How low can the lattice energy of rigid-ion GdWN₃ be, over all crystal structures?

Ions are modelled as classical hard spheres with central point charges: Gd³⁺ of radius 1 Å, W⁶⁺ of radius 0.6 Å and N³⁻ of radius 1.45 Å. Two ions that don't overlap have the energy Z_i Z_j/r, with r in Å, so the unit is e²/(4πε₀ Å), about 14.4 eV. The radii only define a model, which needn't reproduce a real compound. Bound E₀, the infimum of the Ewald energy per formula unit over all periodic arrangements with the composition GdWN₃, at any density and with any cell.

Bounds are rounded outwards (lower ones down, upper ones up), and the separate crystals' energies up. Gaps come from the printed bounds, as does the final percentage saved, which is rounded up.

Onsager spreads each charge over its ion's surface. By Newton's theorem no pair energy changes, and the total with the self-energies Z²/(2R) is a nonnegative field energy. So E₀ ≥ −(9/1 + 36/0.6 + 27/1.45)/2 ≈ −(9 + 60 + 18.6207)/2 ≥ −43.9. Shells of like sign may overlap, since that only lowers their repulsion. So the cations' shells can grow by δ if the anions' shrink by δ. The best δ solves 9/(1 + δ)² + 36/(0.6 + δ)² = 27/(1.45 − δ)², and δ = 0.53 gives E₀ ≥ −(9/1.53 + 36/1.13 + 27/0.92)/2 ≈ −(5.8824 + 31.8584 + 29.3478)/2 ≥ −33.55.

The contact distances are Gd–Gd 2, Gd–W 1.6, Gd–N 2.45, W–W 1.2, W–N 2.05, N–N 2.9, and the radius ratios are 0.69 and 0.41. Each structure type (or its antitype) below has its free parameters tuned within a range and is shrunk until ions touch. Only the nearest shells are listed.
type | N around Gd | N around W | touching, to 0.5% | volume (Å³) | E, at most
tilted perovskite (c/a = 2.51) | 3 at 2.45, 6 at 2.90 | 6 at 2.05, 6 at 4.25 | Gd–N, W–N, N–N | 65.6 | −27.44
cubic perovskite | 12 at 2.90, 24 at 5.02 | 6 at 2.05, 24 at 4.59 | W–N, N–N | 69.0 | −27.16
ilmenite (c/a = 3.36) | 6 at 2.45–2.46, 3 at 3.69 | 3 at 2.06, 3 at 2.13 | Gd–N, W–N, N–N | 69.7 | −26.64
BaNiO₃ (c/a = 0.8) | 12 at 2.96–2.98, 15 at 5.11–5.12 | 6 at 2.05, 6 at 3.93 | W–N, N–N | 73.1 | −25.19
The first is R-3c (hexagonal axes) with a = 5.654 and c/a = 2.513, Gd at (0, 0, 1/4), W at (0, 0, 0), N at (0.434, 0, 1/4). Separate crystals, GdN (rock salt type, −6.41) + WN₂ (rutile type, −20.88), give −27.29.
The tilted perovskite type lies 6.11 above the better smearing bound. No shells overlap in it, so all of that is field energy.

More generally, replace each pair energy by a smooth h_ij(r) that is no larger beyond contact. If the matrix of Fourier transforms ĥ_ij(k) is positive semidefinite, the sum of h over all pairs and self-pairs is a sum of squares over k, so E₀ ≥ −[h_GdGd(0) + h_WW(0) + 3h_NN(0)]/2. A semidefinite program takes h_ij as a Gaussian-smoothed pair energy plus a polynomial in r² times a Gaussian, and interval arithmetic verifies it. Its dual is the relaxed optimum, a set of neighbour shells (uncertified, and counted only above 0.02 neighbours) that no crystal need have. Gaps are relative to the best lattice energy found.
method | N touching Gd | N touching W | h_GdGd(0), h_WW(0), h_NN(0) | lower bound | gap | seconds (per Gaussian width)
ionic radii | – | – | 9.000, 60.000, 6.207 | −43.9 | 60% | –
shifted radii | – | – | 5.882, 31.858, 9.783 | −33.55 | 22% | –
degree 3 | 4.34 | 8.89 | 4.783, 23.987, 10.073 | −29.50 | 7.5% | 1.0
degree 7 | 3.6 | 8.06 | 4.676, 23.690, 9.666 | −28.69 | 4.6% | 1.1
degree 15 | 3.65 | 7.92 | 4.680, 23.707, 9.613 | −28.62 | 4.3% | 2.3
degree 23 | 3.65 | 7.91 | 4.679, 23.707, 9.612 | −28.62 | 4.3% | 4.1
So −28.62 ≤ E₀ ≤ −27.44.

nearest shells | relaxed optimum | tilted perovskite type
Gd around Gd | 1.77 at 4.15, 0.65 at 6.41 | 6 at 4.03, 6 at 5.65
W around Gd | 4.56 at 3.75, 8.72 at 5.99 | 6 at 3.47, 2 at 3.55
N around Gd | 3.65 at 2.45, 6.42 at 4.15 | 3 at 2.45, 6 at 2.90
W around W | 10.9 at 3.36, 1.21 at 4.09 | 6 at 4.03, 6 at 5.65
N around W | 7.91 at 2.05, 16.9 at 3.72 | 6 at 2.05, 6 at 4.25
N around N | 12.3 at 2.90, 10.6 at 4.35 | 8 at 2.90, 2 at 3.55
Without the hard cores between like charges, the bound falls to −29.99, and the optimum has N–N pairs at 2.43.

So forming GdWN₃ from the separate crystals above can save at most 4.9% of their lattice energy.